Testing the harmonic approximation for a well between two plateaus

(a) A particle on the line has H = −d²/dx² + V with V = −4 tanh⁴x + 2 tanh³x + 20 tanh²x (ħ²/2m = 1). E₀ is its lowest energy. Let C be the estimate of E₀ from the harmonic approximation at the minimum of V. Prove or refute the claim E₀ ≥ C.
(b) As in (a), with V = −4 tanh⁴x + 2 tanh³x + 36 tanh²x.
(c) As in (a), with V = −4 tanh⁴x + 2 tanh³x + 60 tanh²x.

Bounds are rounded outwards (lower ones down, upper ones up), and in the proof C is rounded towards E₀. Gaps and percentages come from the rounded numbers as printed.

(a) Put t = tanh x ∈ (−1, 1), so that t′ = 1 − t² and V = −4t⁴ + 2t³ + 20t², which tends to 14 on the left and 18 on the right.

V has its least value 0 at t = 0, where its second derivative in x is 40. So C = √20 = 2√5 > 4.472.

Take ψ = φ = sech⁴x, so that ψ′/φ = −4t. Averaging over the normalized φ², (n + 8)⟨tⁿ⁺¹⟩ = n⟨tⁿ⁻¹⟩, so ⟨t²⟩ = 1/9, ⟨t³⟩ = 0 and ⟨t⁴⟩ = 1/33. Then
  kinetic = ⟨16t²⟩ = 16/9
  potential = ⟨−4t⁴ + 2t³ + 20t²⟩ = −4/33 + 20/9 = 208/99
and E₀ ≤ 16/9 + 208/99 = 128/33 < 3.879. That is less than C, so the claim is false.

A valid lower bound. For real W(x), integrating ‖ψ′ + Wψ‖² by parts gives H = A†A + U, with A = d/dx + W and U = V + W′ − W². As A†A ≥ 0, E₀ ≥ inf U, and a number lies under U if the difference can be written with no negative term. With W = bt³ + at, U = −b²t⁶ − (2ab + 3b + 4)t⁴ + 2t³ + (−a² − a + 3b + 20)t² + a, and inf U is largest near a = 3.74 and b = −0.575. For W = 15t/4 − 5t³/8,
  W′ = 15t⁴/8 − 45t²/8 + 15/4 and W² = 25t⁶/64 − 75t⁴/16 + 225t²/16
  U = −25t⁶/64 + 41t⁴/16 + 2t³ + 5t²/16 + 15/4
  U − 7633/2048 = (t + 1/2)²[(47/128)(t − 1/2)² + t²(t + 1)(25/32 − 25t/64) + 287t²/256] + 21t²/1024 ≥ 0
so E₀ ≥ 7633/2048 > 3.727.

So 3.727 ≤ E₀ ≤ 3.879, a gap of 3.9% of the zero-point energy. Numerically (uncertified) E₀ ≈ 3.8646. On the same scale the lower bound misses it by 3.6%, and the upper by 0.37%. C ≈ 4.4721 lies above the numerical E₀ by 16% of that scale.

(b) Put t = tanh x ∈ (−1, 1), so that t′ = 1 − t² and V = −4t⁴ + 2t³ + 36t², which tends to 30 on the left and 34 on the right.

V has its least value 0 at t = 0, where its second derivative in x is 72. So C = 6.

Take ψ = φ = sech⁵x, so that ψ′/φ = −5t. Averaging over the normalized φ², (n + 10)⟨tⁿ⁺¹⟩ = n⟨tⁿ⁻¹⟩, so ⟨t²⟩ = 1/11, ⟨t³⟩ = 0 and ⟨t⁴⟩ = 3/143. Then
  kinetic = ⟨25t²⟩ = 25/11
  potential = ⟨−4t⁴ + 2t³ + 36t²⟩ = −12/143 + 36/11 = 456/143
and E₀ ≤ 25/11 + 456/143 = 71/13 < 5.462. That is less than C, so the claim is false.

A valid lower bound. With W = bt³ + at, U = −b²t⁶ − (2ab + 3b + 4)t⁴ + 2t³ + (−a² − a + 3b + 36)t² + a, and inf U is largest near a = 5.37 and b = −0.452. For W = 43t/8 − t³/2,
  W′ = 3t⁴/2 − 55t²/8 + 43/8 and W² = t⁶/4 − 43t⁴/8 + 1849t²/64
  U = −t⁶/4 + 23t⁴/8 + 2t³ + 15t²/64 + 43/8
  U − 171/32 = −t⁶/4 + 23t⁴/8 + 2t³ + 15t²/64 + 1/32 = (t + 1/2)²[(t − 1/6)²[(t + 1)(5/12 − t/4) + 4/3] + (t − 37/432)² + 1223/186624] + (1/4)(t + 1/4)² ≥ 0
so E₀ ≥ 171/32 > 5.343.

So 5.343 ≤ E₀ ≤ 5.462, a gap of 2.2% of the zero-point energy. Numerically (uncertified) E₀ ≈ 5.4461. On the same scale the lower bound misses it by 1.9%, and the upper by 0.29%. C = 6 lies above the numerical E₀ by 10% of that scale.

(c) Put t = tanh x ∈ (−1, 1), so that t′ = 1 − t² and V = −4t⁴ + 2t³ + 60t², which tends to 54 on the left and 58 on the right.

V has its least value 0 at t = 0, where its second derivative in x is 120. So C = √60 = 2√15 > 7.7459.

Take ψ = φ = sech⁷x, so that ψ′/φ = −7t. Averaging over the normalized φ², (n + 14)⟨tⁿ⁺¹⟩ = n⟨tⁿ⁻¹⟩, so ⟨t²⟩ = 1/15, ⟨t³⟩ = 0 and ⟨t⁴⟩ = 1/85. Then
  kinetic = ⟨49t²⟩ = 49/15
  potential = ⟨−4t⁴ + 2t³ + 60t²⟩ = −4/85 + 4 = 336/85
and E₀ ≤ 49/15 + 336/85 = 1841/255 < 7.2197. That is less than C, so the claim is false.

A valid lower bound. With W = bt³ + at, U = −b²t⁶ − (2ab + 3b + 4)t⁴ + 2t³ + (−a² − a + 3b + 60)t² + a, and inf U is largest near a = 7.16 and b = −0.372. For W = 43t/6 − 5t³/12,
  W′ = 5t⁴/4 − 101t²/12 + 43/6 and W² = 25t⁶/144 − 215t⁴/36 + 1849t²/36
  U = −25t⁶/144 + 29t⁴/9 + 2t³ + 2t²/9 + 43/6
  U − 143/20 = −25t⁶/144 + 29t⁴/9 + 2t³ + 2t²/9 + 1/60 = (t + 2/5)²[(80/117)(t − 39/100)² + t²(t + 1)(5/16 − 25t/144) + 1337t²/624] + (16/375)(t + 1/40)² ≥ 0
so E₀ ≥ 143/20 = 7.15.

So 7.1500 ≤ E₀ ≤ 7.2197, a gap of 0.97% of the zero-point energy. Numerically (uncertified) E₀ ≈ 7.21673. On the same scale the lower bound misses it by 0.92%, and the upper by 0.041%. C ≈ 7.74597 lies above the numerical E₀ by 7.3% of that scale.